A strict-correlation bound on the ground state of four electrons hopping on 6 sites of a kagome lattice

A finite lattice model has four spin-½ electrons, at most two per site. Along two unit vectors at 60°, the sites are A (1,0), B (1,1), C (0,2), D (1,2), E (2,2), F (1,3):

  A
   B
  C D E
     F

The gate-screened pair energy 120(1/r − 1/√(r² + 36)) is rounded to w = 100, 50, 41, 27, 22 at squared distances r² = 1, 3, 4, 7, 9. A pair on one site has w = 300. A trap 20r² around D gives the rounded site energies v = A 80, B 20, C 20, D 0, E 20, F 20. With n_i counting the particles on site i, the Hamiltonian is Ĥ = T + Σ v_i n_i + W, where W is the total repulsion and T hops with amplitude −t = −15 along the bonds AB, BC, BD, CD, DE, DF, EF. E₀ is its lowest eigenvalue.

Bounds are rounded outwards (lower ones down, upper ones up). Gaps come from the printed numbers.

The pair energies are
    A   B   C   D   E   F
A 300 100  50  41  27  22
B     300 100 100  50  41
C         300 100  41  50
D             300 100 100
E                 300 100
F                     300

Upper bounds. Without hopping, the best configuration (list of occupied sites) is ACEF, with repulsion 50 + 27 + 22 + 41 + 50 + 100 = 290 and site energy 140, so E₀ ≤ 430. A trial vector from diagonalizing 225 states of least |S_z| gives E₀ ≤ 400.16, with ⟨n⟩ = A 0.88, B 0.20, C 0.89, D 0.21, E 0.91, F 0.90 (rounding makes them total 3.99). Gaps are relative to the 29.84 that hopping gains.

Lower bounds. For any potential u, Ĥ = (T + Σ (v_i + u_i) n_i) + (W − Σ u_i n_i). The first part describes free fermions, and is at least the sum of its lowest filled levels, which are rounded down here. The second is classical, and is at least its minimum over the 90 configurations.
1. Take u = 0. The filled levels sum to −2·27.86 + 2·4.21 = −47.30. The classical minimum is 290, at ACEF. So E₀ ≥ 242.70 (gap 528%).
2. Take u = −v, which leaves bare hopping. The filled levels sum to −2·39.43 − 2·18.45 = −115.76. The classical minimum is 290 + 140 = 430, at ACEF. So E₀ ≥ 314.24 (gap 288%).
3. Take the mean field of the trial occupations, Σ_{j≠i} w_ij ⟨n_j⟩ + 150⟨n_i⟩, rounded and shifted: u = (0, 61, 52, 109, 69, 70). The filled levels sum to 2·47.82 + 2·67.82 = 231.28. The classical minimum is 290 − 191 = 99, at ACEF. So E₀ ≥ 330.28 (gap 234%).
4. Maximize over u, which is Kohn–Sham theory with the strictly correlated functional, and round: u = (0, 92, 58, 140, 67, 71). The filled levels sum to 2·61.01 + 2·71.17 = 264.36. The classical minimum is 359 − 265 = 94, at ACDE (tied with ACDF, ACEF and BCEF). So E₀ ≥ 358.36 (gap 140%).

Before u is rounded, mixtures of the free ground states and of the classical minima share one density, A 0.59, B 0.41, C 1.00, D 0.24, E 0.98, F 0.78 (uncertified). The determinant of the filled levels is itself a trial state, with energy at most 538.5, which is worse than not hopping at all. The gap of 41.80 has two sources: the trial vector lies 32.27 above step 4's sum of levels and 9.53 above its classical minimum. Eight of the vector's likeliest configurations are
configuration | repulsion W | Σu | W − Σu above its minimum | probability
ACEF | 50 + 27 + 22 + 41 + 50 + 100 = 290 | 196 | 0 | 0.602
BCEF | 100 + 50 + 41 + 41 + 50 + 100 = 382 | 288 | 0 | 0.093
ACDE | 50 + 41 + 27 + 100 + 41 + 100 = 359 | 265 | 0 | 0.079
ACDF | 50 + 41 + 22 + 100 + 50 + 100 = 363 | 269 | 0 | 0.072
ABEF | 100 + 27 + 22 + 50 + 41 + 100 = 340 | 230 | 16 | 0.058
ADEF | 41 + 27 + 22 + 100 + 100 + 100 = 390 | 278 | 18 | 0.026
ACEE | 50 + 27 + 27 + 41 + 41 + 300 = 486 | 192 | 200 | 0.011
ACFF | 50 + 22 + 22 + 50 + 50 + 300 = 494 | 200 | 200 | 0.010

Changing the hopping, with u optimized anew and each gap relative to that hopping's gain:
t | E₀ ≥, with u = 0 | E₀ ≥, best u | E₀ ≤ | gap
2 | 324.2 | 425.08 | 429.50 | 884%
5 | 309.7 | 414.31 | 426.72 | 378%
15 | 242.7 | 358.36 | 400.16 | 140%
20 | 206.5 | 325.25 | 379.02 | 105%
50 | −18.0 | 108.00 | 202.52 | 42%
200 | −1168.2 | −1037.43 | −905.33 | 9.9%